Ground-state positivity for three Pauli strings on two qubits

Each site has a spin ½ with Pauli matrices X, Y, Z, and a string is a product of these. Without a trial state, bound ⟨O⟩ from below in every ground state, for
  (a) H = −Z₁ − Y₁X₂ + Y₁Z₂
    O = Z₁
  (b) H = −2Z₁ − 2Y₁X₂ + Y₁Z₂
    O = Y₁X₂
  (c) H = −4Z₁ − 2Y₁X₂ + Y₁Z₂
    O = Z₁
  (d) H = −Z₁ − Y₁X₂ + 2Y₁Z₂
    O = Z₁

Lower bounds are rounded down. Percentages come from the rounded numbers as printed.

(a) No operator A can lower a ground state's energy E₀, so ⟨A†[H, A]⟩ = ⟨A†(H − E₀)A⟩ ≥ 0. Write Re for the Hermitian part. A commutator with H has mean 0 in any eigenstate. Take
  A₁ = 6Y₁Z₂ − 3iX₁Z₂ − 4iY₂
    [H, A₁] = 12iX₁Z₂ − 14Y₁Z₂ + 12iY₂ − 6Z₁ − 8Y₁X₂
    Re(A₁†[H, A₁]) = −168 + 114Z₁ + 128Y₁X₂ − 50Y₁Z₂
  i[H, X₁X₂]/2 = Y₁X₂ − Z₁, whose mean is 0
  i[H, X₁Z₂]/2 = Y₁Z₂ + Z₁, whose mean is 0
Let W = Re(A₁†[H, A₁]) − 128(i[H, X₁X₂]/2) + 50(i[H, X₁Z₂]/2), and compare it with O term by term:
operator | coefficient in W | in 292·O
Z₁ | 114 − 128·(−1) + 50 = 292 | 292
Y₁X₂ | 128 − 128 = 0 | 0
Y₁Z₂ | −50 + 50 = 0 | 0
1 | −168 | 0
So 292·O = W + 168. As ⟨W⟩ ≥ 0, ⟨O⟩ ≥ 42/73 ≥ 0.5753.

Numerically (uncertified) the least mean is 0.577, of which the bound proves over 99%.

(b) Take
  A₁ = 3Z₁ + 2iX₁X₂ − iX₁Z₂
    [H, A₁] = 8Y₁X₂ − 4Y₁Z₂ − 12iX₁X₂ − 10Z₁ + 6iX₁Z₂
    Re(A₁†[H, A₁]) = −60 + 20Z₁ + 56Y₁X₂ − 28Y₁Z₂
  i[H, X₁X₂]/2 = 2Y₁X₂ − 2Z₁, whose mean is 0
  i[H, Y₂]/2 = 2Y₁Z₂ + Y₁X₂, whose mean is 0
Let W = Re(A₁†[H, A₁]) + 10(i[H, X₁X₂]/2) + 14(i[H, Y₂]/2):
operator | in W | in 90·O
Y₁X₂ | 56 + 10·2 + 14 = 90 | 90
Z₁ | 20 + 10·(−2) = 0 | 0
Y₁Z₂ | −28 + 14·2 = 0 | 0
1 | −60 | 0
So 90·O = W + 60. Thus ⟨O⟩ ≥ 2/3 ≥ 0.6666.

Numerically the least mean is 0.667, of which the bound proves all, but for rounding.

(c) Take
  A₁ = 5Y₁ − 4iX₁
    [H, A₁] = 40iX₁ − 32Y₁ + 16Z₁X₂ − 8Z₁Z₂
    Re(A₁†[H, A₁]) = −320 + 328Z₁ + 64Y₁X₂ − 32Y₁Z₂
  i[H, X₁X₂]/2 = 4Y₁X₂ − 2Z₁, whose mean is 0
  i[H, X₁Z₂]/2 = 4Y₁Z₂ + Z₁, whose mean is 0
Let W = Re(A₁†[H, A₁]) − 16(i[H, X₁X₂]/2) + 8(i[H, X₁Z₂]/2):
operator | in W | in 368·O
Z₁ | 328 − 16·(−2) + 8 = 368 | 368
Y₁X₂ | 64 − 16·4 = 0 | 0
Y₁Z₂ | −32 + 8·4 = 0 | 0
1 | −320 | 0
So 368·O = W + 320. Thus ⟨O⟩ ≥ 20/23 ≥ 0.8695.

Numerically the least mean is 0.873, of which the bound proves over 99%.

(d) Take
  A₁ = 5Y₁ − 2iX₁
    [H, A₁] = 10iX₁ − 4Y₁ + 4Z₁X₂ − 8Z₁Z₂
    Re(A₁†[H, A₁]) = −40 + 58Z₁ + 8Y₁X₂ − 16Y₁Z₂
  i[H, X₁X₂]/2 = Y₁X₂ − Z₁, whose mean is 0
  i[H, X₁Z₂]/2 = Y₁Z₂ + 2Z₁, whose mean is 0
Let W = Re(A₁†[H, A₁]) − 8(i[H, X₁X₂]/2) + 15(i[H, X₁Z₂]/2):
operator | in W | in 96·O
Z₁ | 58 − 8·(−1) + 15·2 = 96 | 96
Y₁X₂ | 8 − 8 = 0 | 0
Y₁Z₂ | −16 + 15 = −1 | 0
1 | −40 | 0
So 96·O = W + 40 + Y₁Z₂. As ⟨W⟩ ≥ 0 and no string's mean exceeds 1 in size, ⟨O⟩ ≥ (40 − 1)/96 = 13/32 ≥ 0.4062.

Numerically the least mean is 0.408, of which the bound proves over 99%.